How low can the lattice energy of rigid-ion AgNaS be, over all crystal structures?

Ions are modelled as classical hard spheres with central point charges: Ag⁺ of radius 1.15 Å, Na⁺ of radius 1 Å and S²⁻ of radius 1.85 Å. Two ions that don't overlap have the energy Z_i Z_j/r, with r in Å, so the unit is e²/(4πε₀ Å), about 14.4 eV. The radii only define a model, which needn't reproduce a real compound. Bound E₀, the infimum of the Ewald energy per formula unit over all periodic arrangements with the composition AgNaS, at any density and with any cell.

Bounds are rounded outwards (lower ones down, upper ones up), and the separate crystals' energies up. Gaps come from the printed bounds, as does the final percentage saved, which is rounded up.

Onsager spreads each charge over its ion's surface. By Newton's theorem no pair energy changes, and the total with the self-energies Z²/(2R) is a nonnegative field energy. So E₀ ≥ −(1/1.15 + 1/1 + 4/1.85)/2 ≈ −(0.8696 + 1 + 2.1622)/2 ≥ −2.016. Shells of like sign may overlap, since that only lowers their repulsion. So the cations' shells can grow by δ if the anions' shrink by δ. The best δ solves 1/(1.15 + δ)² + 1/(1 + δ)² = 4/(1.85 − δ)², and δ = 0.14 gives E₀ ≥ −(1/1.29 + 1/1.14 + 4/1.71)/2 ≈ −(0.7752 + 0.8772 + 2.3392)/2 ≥ −1.996.

The contact distances are Ag–Ag 2.3, Ag–Na 2.15, Ag–S 3, Na–Na 2, Na–S 2.85, S–S 3.7, and the radius ratios are 0.62 and 0.54. Each structure type (or its antitype) below has its free parameters tuned within a range and is shrunk until ions touch. Only the nearest shells are listed.
type | S around Ag | S around Na | touching, to 0.5% | volume (Å³) | E, at most
PbFCl (c/a = 1.94) | 1 at 3.00, 4 at 3.05 | 4 at 2.85, 8 at 4.99 | Ag–S, Na–S | 66.5 | −1.6902
half-Heusler | 4 at 3.00, 12 at 5.74 | 4 at 3.00, 12 at 5.74 | Ag–S | 83.1 | −1.6795
The first is P4/nmm (origin choice 1) with a = 4.097 and c/a = 1.935, S at (0, 1/2, 0.25), Na at (0, 0, 0), Ag at (0, 1/2, 0.629). Separate crystals, (1/2) Ag₂S (fluorite type, −1.6795 each) + (1/2) Na₂S (fluorite type, −1.7679 each), give −1.7237, which is lower.
The PbFCl type lies 0.3058 above the better smearing bound. No shells overlap in it, so all of that is field energy.

More generally, replace each pair energy by a smooth h_ij(r) that is no larger beyond contact. If the matrix of Fourier transforms ĥ_ij(k) is positive semidefinite, the sum of h over all pairs and self-pairs is a sum of squares over k, so E₀ ≥ −[h_AgAg(0) + h_NaNa(0) + h_SS(0)]/2. A semidefinite program takes h_ij as a Gaussian-smoothed pair energy plus a polynomial in r² times a Gaussian, and interval arithmetic verifies it. Its dual is the relaxed optimum, a set of neighbour shells (uncertified, and counted only above 0.02 neighbours) that no crystal need have. Gaps are relative to the best lattice energy found.
method | S touching Ag | S touching Na | h_AgAg(0), h_NaNa(0), h_SS(0) | lower bound | gap | seconds (per Gaussian width)
ionic radii | – | – | 0.870, 1.000, 2.162 | −2.016 | 17% | –
shifted radii | – | – | 0.775, 0.877, 2.339 | −1.996 | 16% | –
degree 3 | 5.27 | 6.46 | 0.664, 0.746, 2.248 | −1.829 | 6.1% | 0.5
degree 7 | 5.05 | 5.95 | 0.679, 0.770, 2.133 | −1.7910 | 3.9% | 0.9
degree 15 | 4.96 | 5.74 | 0.67605, 0.76683, 2.13078 | −1.7869 | 3.7% | 2.4
degree 23 | 4.96 | 5.74 | 0.6759, 0.7667, 2.1308 | −1.7867 | 3.7% | 4.7
So −1.7867 ≤ E₀ ≤ −1.7237.

nearest shells | relaxed optimum | PbFCl type
Ag around Ag | 2.26 at 3.45, 7.39 at 5.23 | 4 at 3.55, 4 at 4.10
Na around Ag | 5.86 at 3.23, 9.77 at 5.04 | 4 at 3.58, 4 at 5.39
S around Ag | 4.96 at 3.00, 12.5 at 5.58 | 1 at 3.00, 4 at 3.05
Na around Na | 3.99 at 3.02, 10.1 at 4.85 | 4 at 2.90, 4 at 4.10
S around Na | 5.74 at 2.85, 14.9 at 5.39 | 4 at 2.85, 8 at 4.99
S around S | 12.1 at 4.32, 6.44 at 6.08 | 4 at 4.10, 8 at 4.91
Without the hard cores between like charges, the gap grows by less than a hundredth of itself.

So forming AgNaS from the separate crystals above can save at most 3.7% of their lattice energy.